Bosons with frustrated hopping on the body-centred tetragonal lattice at filling 1/4

Each site of the infinite body-centred tetragonal lattice (square layers, each site above the centre of a square) holds any number of bosons, n = b†b. A site has 4 in-plane bonds and 8 interlayer bonds.
H = Σ_in-plane K_ij + 2 Σ_interlayer K_ij + Σ u_i, with K_ij = b_i†b_j + h.c. and u = 15n(n − 1).
Bound e, the lowest energy per site at mean density ⟨n⟩ = 1/4.

Bounds and percentage ranges are rounded outwards (lower ends down, upper ends up). Gaps and other percentages come from the printed numbers.

Anderson's bound writes H as a sum of overlapping cluster Hamiltonians h, each at least its lowest level. A chemical potential handles the density: replacing u by v = u + 20n shifts e by 5. Each h conserves N = Σ n, so small N can be diagonalized (levels at or near the minimum are rounded down, to certified floors). For the tail of large N, h is bounded by a sum of one-site floors, since ±K_ij ≤ n_i + n_j.
An in-plane bond has h = K₁₂ + 0.05(v₁ + v₂). On |0, 2⟩, |1, 1⟩, |2, 0⟩ it is [7/2, √2, 0; √2, 2, √2; 0, √2, 7/2]. For N = 0…2 the lowest levels are 0, −0.0001, 0.614. For whole n the floor is 0.75n² − 0.75n ≥ 0 on each end, so h ≥ 0 for all N.
An interlayer bond has 2 times the h of an in-plane bond.
So e ≥ −5 + 2 × (−0.0001) + 4 × (−0.0002) ≥ −5.001.

Trial states bound e from above. The best Gutzwiller product of one-site states that was found has probabilities P(0), P(1), … ≈ 0.757, 0.237, 0.006, <0.001, … with |⟨b⟩| = 0.48; its phases are optimized over a 2-site cell. From its unrounded amplitudes, on-site energy 0.199 and hopping −2.762 give e ≤ −2.563. Products of clusters of 2 sites, holding 1/8 of the interlayer bonds, give −2.568. Those of 3 and 1 sites, holding 1/8 of the in-plane bonds and 1/8 of the interlayer bonds, give −2.568. Those of 4 sites, holding 1/4 of the in-plane bonds and 1/4 of the interlayer bonds, give −2.573.

In the table, a cluster's bonds first have equal weights within a class, each with its share of its ends. Then each u, n and bond gets its own weight. The chemical potential is optimized for every entry. Sectors up to the listed N are certified one by one. A 4-clique is four mutually bonded sites. Gaps from the reweighted bounds to −2.573 are relative to T = 2.76, the size of the hopping energy in the cluster product.
clusters | sites | N ≤ | states in the largest sector | e ≥ (equal) | e ≥ (reweighted) | gap | seconds
bonds | 2, 2 | 24 | 25 | −5.001 | −5.001 | 88% | 0.3
pairs of adjacent bonds of one class | 3, 3 | 4 | 15 | −5.001 | −5.001 | 88% | 0.1
triangles | 3 | 4 | 15 | −3.334 | −3.001 | 16% | 0.07
4-cliques | 4 | 5 | 56 | −3.001 | −3.001 | 16% | 0.05

Once averaged over the lattice's symmetries, a state has the same ⟨n⟩, ⟨u⟩ and ⟨K⟩ throughout each class, and reweighting exploits that. The optimum of the equally weighted triangles has these uncertified averages:
part | averages | its best share of the class's u or K
α: 1 site of degree 2 | ⟨n⟩ = 0.37, ⟨u⟩ = 0.000 | 0.40
β: 2 sites of degree 2 | ⟨n⟩ = 0.16, ⟨u⟩ = 0.000 | 0.60
2 interlayer bonds α–β | ⟨K⟩ = −0.49 | 1.00
1 in-plane bond β–β | ⟨K⟩ = 0.33 | 1.00
After reweighting, ⟨u⟩ = 0.000 on sites, ⟨K⟩ = −0.50 on interlayer bonds and ⟨K⟩ = 0.50 on in-plane bonds. Leaving the weights of n or of u unoptimized gives −3.334 or −3.001. With all weights free, also making equivalent sites agree on every P(n) up to n = 4 adds nothing visible. At the reweighted optimum (−3.001) the 3-site cluster has N = 0 and 1 with weights 0.25 and 0.75, and P(n) ≈ 0.750, 0.250, <0.001, … on a site of degree 2, against 0.756, 0.238, 0.006, <0.001, … in the cluster product. Thus −3.001 ≤ e ≤ −2.573, and the Gutzwiller bound is too high by 0.36% to 16% of T.

With the hopping scaled by s, using reweighted triangles:
s | e ≥ | Gutzwiller e ≤ | its largest |⟨b⟩|
1/4 | −0.751 | −0.588 | 0.45
1/2 | −1.501 | −1.219 | 0.46
3/4 | −2.251 | −1.880 | 0.47
5/4 | −3.751 | −3.259 | 0.48
3/2 | −4.501 | −3.967 | 0.49
2 | −6.001 | −5.403 | 0.49
As e is concave in s, the true hopping energy at s = 1 is at least (−6.001 + 2.573)/1 = −3.428 and at most (−2.573 + 0.751)/0.75 < −2.429.